Band bottom of a hexagonal array of antidots with space group P3₁21

A particle in the infinite continuum has H = −∇²/(4π²) + V. The cell is spanned by two unit vectors 120° apart and a perpendicular one of length 1.6. With centres in fractional coordinates, V = 5 in balls of radius 0.32 centred at (0, 0.3, 2/3), (0.3, 0, 1/3) and (0.7, 0.7, 0); and V = 0 elsewhere. Bound its least energy E₀.

Bounds are rounded outwards (lower ones down, upper ones up), and each term in a sum's upper bound is rounded up. Percentage widths come from the printed numbers.

The balls fill f = 3×(4π/3)×0.32³/(1.6×√3/2) ≈ 0.2971729 of the cell. So ⟨V⟩ ≈ 1.48586, its variance is σ² ≈ 5.22153, and 0 ≤ E₀ ≤ 1.486. Wave vectors are listed in the reciprocal basis, so exp(2πi G·r) is periodic for integers G = (h, j, l), and |G|² = (4/3)[h² + hj + j² + (75/256)l²]. The ground state is periodic, and every wave but the constant has kinetic energy t = |G|² ≥ 0.390625. Temple's bound fails, since 0.390625 doesn't exceed ⟨V⟩. Capping all those t at 0.390625 lowers H to 0.390625 + V minus 0.390625 times the projector on the constant. So E is a lower bound if 0.390625 + V − E is positive, with harmonic mean at least 0.390625. At E = 0.109 that mean is 1/(0.2971729/5.281625 + 0.7028271/0.281625) ≈ 0.3919.

The Fourier coefficients are V(G) = V f F S, where F = 3(sin x − x cos x)/x³ at x = 2π|G| × radius, and S is the mean of exp(−2πi G·r) over the centres. Let w sum |V(G)|² over a set of equivalent G, so that by Parseval the w total σ². Among the first shells, it vanishes for (0, 0, 1) and (0, 0, 2). Off the constant, H ≥ t, so by the Schur complement any E below 0.390625 with Σ w/(t − E) ≤ ⟨V⟩ − E is a lower bound. Try E = −0.421, with F and w calculated from unrounded values:

G | count | t | x | F | S | w | w/(t + 0.421) ≤
(1, 0, 0) | 6 | 4/3 | 2.32 | 0.555 | 0.127 | 0.066146 | 0.0378
(1, 0, 1) | 6 | 331/192 | 2.64 | 0.456 | −0.493 + 0.853i | 2.67287 | 1.2462
(0, 1, 1) | 6 | 331/192 | 2.64 | 0.456 | 0.056 + 0.098i | 0.034993 | 0.0164
(1, 0, 2) | 6 | 139/48 | 3.42 | 0.226 | 0.056 + 0.098i | 0.0085713 | 0.0026
(0, 1, 2) | 6 | 139/48 | 3.42 | 0.226 | −0.493 + 0.853i | 0.654690 | 0.1974
(0, 0, 3) | 2 | 225/64 | 3.77 | 0.138 | 1 | 0.083921 | 0.0214

The remaining 1.70034, or 33% of σ², has t ≥ 4 and adds at most 0.3847. The total, 1.9065, is under ⟨V⟩ − E ≥ 1.9068, so E₀ ≥ −0.421, which is worse than 0.109, and even than min V.

Now keep all waves below t = Λ, and write [g] for a function's matrix in them. Schur's bound subtracts ([V²] − [V]²)/(Λ − E) from [V]. Capping the kinetic energy at Λ replaces [V] by [1/(Λ + V − E)]⁻¹ − Λ + E, since a positive g is at least [1/g]⁻¹. Either way, E is a lower bound if t plus that matrix has no eigenvalue below E.

waves | Λ | Ritz (upper) | Schur | capped | width/(⟨V⟩ − E₀) | time
1 | 0.391 | 1.49 | −1.42 | 0.10 | 155% | 4 ms
23 | 2.90 | 0.67 | 0.19 | 0.47 | 22% | 6 ms
43 | 4.39 | 0.65 | 0.35 | 0.50 | 17% | 10 ms
135 | 8.85 | 0.602 | 0.537 | 0.555 | 5.2% | 50 ms
391 | 52/3 | 0.595 | 0.568 | 0.573 | 2.5% | 0.6 s
989 | 31.1 | 0.5888 | 0.5790 | 0.5799 | 0.99% | 8.1 s

So 0.5799 ≤ E₀ ≤ 0.5888. The table's percentages take ⟨V⟩ − E₀ as 0.89706. From 135 waves on, the width falls about as Λ^−1.3. The Ritz state has kinetic energy 0.36, and 4.7% of its weight in the balls, which fill 30%.

Second-order perturbation theory has Σw/t ≈ 0.049610 + 1.550426 + 0.020298 + 0.002960 + 0.226080 + 0.023871, plus at most 0.4251. Its energy, in [−0.813, −0.387], is provably too low.

At other strengths:

V scaled by | ⟨V⟩ | capped, one wave | E₀ from 391 waves
−1 | −1.486 | −4.733 | [−3.486, −3.456]
0.25 | 0.371 | 0.093 | [0.2705, 0.2732]
1 | 1.486 | 0.109 | [0.573, 0.595]
4 | 5.943 | 0.114 | [0.806, 0.898]